Four strictly correlated electrons in a row of three model atoms

On a continuous line, the density ρ is a sum of normalized peaks, with weights 1.75 for exp(−1.5|x|), 1.25 for exp(−3|x − 3|) and 1 for exp(−3|x − 8|). Pairs at distance d repel with w = 1/(d + 1). V is the least mean repulsion of any plan, a joint distribution of the four positions with density ρ.

Bounds on the repulsion are rounded outwards (lower ones down, upper ones up), but the terms of a sum to the nearest. Gaps come from the printed numbers.

Let N(x) be the mean number to the left of x. For falling, convex w, Seidl's plan is optimal (Colombo, De Pascale and Di Marino): draw t uniformly from (0, 1), and put the electrons where N(x) = t, t + 1, t + 2 and t + 3. It keeps the count in every interval as steady as whole numbers allow. Here the electrons' territories meet at x = 0.10, 2.71 and 5.64.

To bound its energy, cut t into K equal slices. Since w is convex, a pair's mean repulsion in a slice is at least w at its mean distance (Jensen), and at most the chord of w there, drawn across all distances that the positions' ranges allow (w at the least, if they are unbounded). For K = 5, with the chords from unrounded positions:
t | ranges of the positions | mean positions | repulsion ≥ | ≤
0 to 0.2 | −∞ to −0.98, 0.10 to 0.31, 2.71 to 2.90, 5.64 to 7.69 | −1.65, 0.20, 2.81, 7.36 | 0.3509 + 0.1832 + 0.0999 + 0.2770 + 0.1225 + 0.1802 ≥ 1.213 | 1.412
0.2 to 0.4 | −0.98 to −0.52, 0.31 to 0.61, 2.90 to 3.02, 7.69 to 7.93 | −0.726, 0.448, 2.962, 7.823 | 0.4600 + 0.2133 + 0.1047 + 0.2846 + 0.1194 + 0.1706 ≥ 1.352 | 1.369
0.4 to 0.6 | −0.52 to −0.25, 0.61 to 1.16, 3.02 to 3.16, 7.93 to 8.07 | −0.38, 0.85, 3.08, 8.00 | 0.4484 + 0.2242 + 0.1066 + 0.3096 + 0.1227 + 0.1689 ≥ 1.380 | 1.401
0.6 to 0.8 | −0.25 to −0.06, 1.16 to 2.30, 3.16 to 3.39, 8.07 to 8.31 | −0.15, 1.74, 3.26, 8.18 | 0.3460 + 0.2268 + 0.1072 + 0.3968 + 0.1344 + 0.1689 ≥ 1.380 | 1.434
0.8 to 1 | −0.06 to 0.10, 2.30 to 2.71, 3.39 to 5.64, 8.31 to ∞ | 0.02, 2.55, 3.73, 8.64 | 0.2833 + 0.2123 + 0.1040 + 0.4587 + 0.1410 + 0.1692 ≥ 1.368 | 1.564

Averaging over the slices, with the last upper bound standing for V in gap/V:
K | V ≥ | V ≤ | gap/V | time
1 | 1.31 | 3.38 | 154% | 0.01 s
2 | 1.32 | 1.73 | 30% | 0.01 s
5 | 1.3386 | 1.4360 | 7.2% | 0.03 s
20 | 1.3443 | 1.3573 | 0.97% | 0.1 s
100 | 1.34524 | 1.34667 | 0.11% | 0.6 s
500 | 1.345345 | 1.345507 | 0.012% | 3 s

The dual certificate is the Kantorovich potential u, whose slope at x is the leftward force from the other electrons when one is at x. With u(−∞) = 0, uncertified and from unrounded positions:
x | ρ | N(x) | the others | u′ | u
−2 | 0.065 | 0.044 | 0.1, 2.8, 7.2 | 0.14 | 0.61
−1 | 0.29 | 0.195 | 0.3, 2.9, 7.7 | 0.24 | 0.79
0 | 1.3 | 0.875 | 2.5, 3.5, 8.5 | 0.14 | 1.04
1 | 0.30 | 1.556 | −0.3, 3.1, 8.0 | −0.07 | 0.97
2 | 0.16 | 1.738 | −0.1, 3.3, 8.2 | 0.11 | 0.98
3 | 1.9 | 2.365 | −0.6, 0.5, 7.9 | −0.10 | 1.07
4 | 0.097 | 2.967 | 0.1, 2.7, 8.9 | −0.20 | 0.86
5 | 0.0056 | 2.998 | 0.1, 2.7, 9.8 | −0.09 | 0.72
6 | 0.0041 | 3.001 | −4.5, 0.1, 2.7 | −0.08 | 0.64
7 | 0.075 | 3.025 | −2.4, 0.1, 2.7 | −0.06 | 0.57
8 | 1.5 | 3.500 | −0.4, 0.8, 3.1 | −0.05 | 0.51
9 | 0.075 | 3.975 | 0.1, 2.7, 4.1 | −0.06 | 0.45

Moving the peaks, with their shapes fixed (K = 200):
centres | V ≥ | V ≤
0, 1.5, 4 | 1.96698 | 1.96755
0, 2.25, 6 | 1.58372 | 1.58423
0, 4.5, 12 | 1.07275 | 1.07338
0, 6, 16 | 0.92398 | 0.92463